One electron on the bare nuclei of C₄H₆N₂O (SMILES OCc1ncc[nH]1)

The 13 nuclei of C₄H₆N₂O are fixed by this idealized Z-matrix, in bohr and degrees:
O1
C2 O1 2.7
C3 C2 2.8 O1 107
N4 C3 2.5 C2 127 O1 115
C5 N4 2.6 C3 106 C2 180
C6 C5 2.6 N4 111 C3 0
N7 C6 2.6 C5 105 N4 0
H8 O1 1.85 C2 105 C3 −65
H9 C2 2.05 O1 109 H8 175
H10 C2 2.05 O1 109 H8 60
H11 C5 2.05 N4 121 C3 180
H12 C6 2.05 C5 133 N4 180
H13 N7 1.9 C3 125 C2 0
One nonrelativistic electron in ℝ³ has H = −½Δ − Σ Zᵢ/rᵢ in atomic units. We enclose the deepest levels of this ion, C₄H₆N₂O⁵¹⁺.

Bounds are rounded outwards (lower ones down, upper ones up). Percentages come from the printed numbers.

Near a nucleus Z, the other 12 attract by Φ + U₁ + U₂ + …, where the multipole Uₗ has the angular mean square (Mₗrˡ)²/(2l+1), so M₁ is the field. Its 1s level should be near e = −Z²/2 − Φ. Distances are shown rounded, but all sums use them unrounded.
O1: Φ = 6/2.7 + 6/4.42 + 7/6.40 + 6/8.17 + 6/7.89 + 7/5.64 + 1/1.85 + 2×1/3.89 + 1/10.0 + 1/9.50 + 1/5.67 ≈ 8.846, so e ≈ −40.846. The fields, 0.82 from C2, 0.31 from C3, 0.29 from H8, 0.22 from N7 and 8 more, combine to M₁ = 1.66; M₂ = 0.330 and M₃ = 0.164.
C2: Φ = 8/2.7 + 6/2.8 + 7/4.75 + 6/6.82 + 6/6.90 + 7/4.76 + 1/3.65 + 2×1/2.05 + 1/8.67 + 1/8.74 + 1/5.29 ≈ 11.469, so e ≈ −29.469. The fields, 1.1 from O1, 0.77 from C3, 0.31 from N4, 0.31 from N7 and 8 more, combine to M₁ = 1.44; M₂ = 0.317 and M₃ = 0.289.
C3: Φ = 8/4.42 + 6/2.8 + 7/2.5 + 6/4.07 + 6/4.22 + 7/2.63 + 1/4.72 + 1/4.02 + 1/4.11 + 1/6.02 + 1/6.17 + 1/4.03 ≈ 13.593, so e ≈ −31.593. The fields, 1.1 from N4, 1.0 from N7, 0.77 from C2, 0.41 from O1 and 8 more, combine to M₁ = 0.760; M₂ = 0.695 and M₃ = 0.329.
N4: Φ = 8/6.40 + 6/4.75 + 6/2.5 + 6/2.6 + 6/4.29 + 7/4.21 + 1/6.10 + 1/6.13 + 1/5.18 + 1/4.06 + 1/6.30 + 1/6.02 ≈ 11.378, so e ≈ −35.878. The fields, 0.96 from C3, 0.89 from C5, 0.40 from N7, 0.33 from C6 and 8 more, combine to M₁ = 2.02; M₂ = 0.525 and M₃ = 0.239.
C5: Φ = 8/8.17 + 6/6.82 + 6/4.07 + 7/2.6 + 6/2.6 + 7/4.13 + 1/7.90 + 1/7.93 + 1/7.64 + 1/2.05 + 1/4.27 + 1/5.98 ≈ 11.302, so e ≈ −29.302. The fields, 1.0 from N4, 0.89 from C6, 0.41 from N7, 0.36 from C3 and 8 more, combine to M₁ = 1.90; M₂ = 0.550 and M₃ = 0.261.
C6: Φ = 8/7.89 + 6/6.90 + 6/4.22 + 7/4.29 + 6/2.6 + 7/2.6 + 1/8.002 + 1/7.63 + 1/8.32 + 1/4.19 + 1/2.05 + 1/4.04 ≈ 11.288, so e ≈ −29.288. The fields, 1.0 from N7, 0.89 from C5, 0.38 from N4, 0.34 from C3 and 8 more, combine to M₁ = 1.93; M₂ = 0.548 and M₃ = 0.256.
N7: Φ = 8/5.64 + 6/4.76 + 6/2.63 + 7/4.21 + 6/4.13 + 6/2.6 + 1/6.18 + 1/5.30 + 1/6.51 + 1/6.13 + 1/4.08 + 1/1.9 ≈ 11.829, so e ≈ −36.329. The fields, 0.89 from C6, 0.87 from C3, 0.40 from N4, 0.35 from C5 and 8 more, combine to M₁ = 1.60; M₂ = 0.553 and M₃ = 0.248.

Cutting space into disjoint balls and their exterior, with Neumann conditions, lowers every level. For a nucleus alone in a ball of radius d, the slopes of hydrogen's regular s and p solutions at Zd give floors, in units of Z²: O (d = 1) has its first two levels above −0.501×64 and −0.159×64; N (d = 0.8) has its first two levels above −0.503×49 and −0.181×49; C (d = 0.8) has its first two levels above −0.509×36 and −0.193×36; H (d = 0.5) has no level under −3.056. In C3's ball the others attract by at most Σ Z/(distance − 0.8) ≈ 8/3.62 + 6/2 + 7/1.7 + 6/3.27 + 6/3.42 + 7/1.83 + 1/3.92 + 1/3.22 + 1/3.31 + 1/5.22 + 1/5.37 + 1/3.23, which rounds up to 18.4. The exterior's potential is harmonic, so it is lowest on some ball's surface. For each ball, here are that attraction, the floors under its first two levels, and the floor under the potential on its surface.
ball | others | first | second | surface
O1 | 12.2 | −44.3 | −22.4 | −20.2
C2 | 15.2 | −33.6 | −22.2 | −22.7
C3 | 18.4 | −36.8 | −25.4 | −25.9
N4 | 14.9 | −39.6 | −23.8 | −23.7
C5, C6 | 15.0 | −33.4 | −22.0 | −22.5
N7 | 15.7 | −40.4 | −24.6 | −24.5
H13 (the worst H) | 14.5 | −17.6 | – | −16.5
So at most 7 levels lie under ρ = −25.9, set by C3's surface, and the ground energy is at least −44.3, against −1352 for the united atom.

With that count, Temple's lower bound lies about σ²/(−25.9 − e) under the energy of a trial function with variance σ². A plain 1s has σ² ≈ M₁²/Z² + 9M₂²/2Z⁴ + 45M₃²/Z⁶. The factor 1 + Σ Uₗ(1/(lZ²) + r/((l+1)Z)), over l ≤ L, cancels those multipoles and gains about 9M₁²/4Z⁴ + 15M₂²/2Z⁶ + 525M₃²/8Z⁸.
O1: σ² ≈ 1.66²/64 + 0.330²/910 + 0.164²/5825 ≈ 0.043, and with every remainder bounded it is at most 0.044, costing 0.044/14.9 = 0.0030. Polarizing gains 0.0015 + 3.1×10⁻⁶ + 1.1×10⁻⁷, and leaves σ² ≤ 0.00019, 2.4×10⁻⁵, 1.9×10⁻⁵ for L = 1, 2, 3.
C2: σ² ≈ 1.44²/36 + 0.317²/288 + 0.289²/1037 ≈ 0.058, and with every remainder bounded it is at most 0.059, costing 0.059/3.57 = 0.017. Polarizing gains 0.0036 + 1.6×10⁻⁵ + 3.3×10⁻⁶, and leaves σ² ≤ 0.00064, 0.00024, 0.00013 for L = 1, 2, 3.
C3: σ² ≈ 0.760²/36 + 0.695²/288 + 0.329²/1037 ≈ 0.018, and with every remainder bounded it is at most 0.019, costing 0.019/5.69 = 0.0033. Polarizing gains 0.0010 + 7.8×10⁻⁵ + 4.2×10⁻⁶, and leaves σ² ≤ 0.0020, 0.00015, 2.7×10⁻⁵ for L = 1, 2, 3.
N4: σ² ≈ 2.02²/49 + 0.525²/534 + 0.239²/2614 ≈ 0.084, and with every remainder bounded it is at most 0.085, costing 0.085/9.98 = 0.0085. Polarizing gains 0.0038 + 1.8×10⁻⁵ + 6.5×10⁻⁷, and leaves σ² ≤ 0.00077, 0.00015, 0.00012 for L = 1, 2, 3.
C5: σ² ≈ 1.90²/36 + 0.550²/288 + 0.261²/1037 ≈ 0.10, and with every remainder bounded it is at most 0.11, costing 0.11/3.40 = 0.032. Polarizing gains 0.0063 + 4.9×10⁻⁵ + 2.7×10⁻⁶, and leaves σ² ≤ 0.0019, 0.00042, 0.00034 for L = 1, 2, 3.
C6: σ² ≈ 1.93²/36 + 0.548²/288 + 0.256²/1037 ≈ 0.10, and with every remainder bounded it is at most 0.11, costing 0.11/3.39 = 0.032. Polarizing gains 0.0065 + 4.8×10⁻⁵ + 2.6×10⁻⁶, and leaves σ² ≤ 0.0020, 0.00044, 0.00036 for L = 1, 2, 3.
N7: σ² ≈ 1.60²/49 + 0.553²/534 + 0.248²/2614 ≈ 0.053, and with every remainder bounded it is at most 0.053, costing 0.053/10.4 = 0.0051. Polarizing gains 0.0024 + 1.9×10⁻⁵ + 7.0×10⁻⁷, and leaves σ² ≤ 0.00076, 7.7×10⁻⁵, 4.9×10⁻⁵ for L = 1, 2, 3.

Lehmann's method treats the 7 functions together: if (H−λ)(H−ρ) is negative on the span of m of them, m levels lie between λ and ρ. Terms between sites are bounded by Cauchy–Schwarz. This and Ritz's upper bounds take 1.0 s of interval arithmetic. The table has each level's enclosure without polarization, its widths before rounding as L grows, and the best enclosure.
level | near | L=0 | widths at L=1, 2, 3 | best | width/Φ
1 | O1 | [−40.8486, −40.8456] | 1×10⁻⁵, 1×10⁻⁶, 1×10⁻⁶ | [−40.847180, −40.847178] | 2×10⁻⁵%
2 | N7 | [−36.3339, −36.3287] | 7×10⁻⁵, 7×10⁻⁶, 4×10⁻⁶ | [−36.331158, −36.331153] | 4×10⁻⁵%
3 | N4 | [−35.8869, −35.8783] | 8×10⁻⁵, 1×10⁻⁵, 1×10⁻⁵ | [−35.882202, −35.882191] | 0.0001%
4 | C3 | [−31.5964, −31.5931] | 0.0003, 3×10⁻⁵, 5×10⁻⁶ | [−31.594224, −31.594218] | 4×10⁻⁵%
5 | C2 | [−29.486, −29.468] | 0.0002, 6×10⁻⁵, 3×10⁻⁵ | [−29.47231, −29.47227] | 0.0003%
6 | C5 | [−29.333, −29.302] | 0.0007, 0.0002, 0.0002 | [−29.3091, −29.3088] | 0.003%
7 | C6 | [−29.319, −29.287] | 0.0007, 0.0002, 0.0002 | [−29.2947, −29.2944] | 0.003%

The N levels spread over at least 0.448, from N7 up to N4. The C levels spread over at least 2.29, from C3 up to C6. To more digits C5's e is in [−29.3024682, −29.3024681], so level 6 lies between 0.00633 and 0.00664 below it. The balls' −44.3 was 8.5% too low.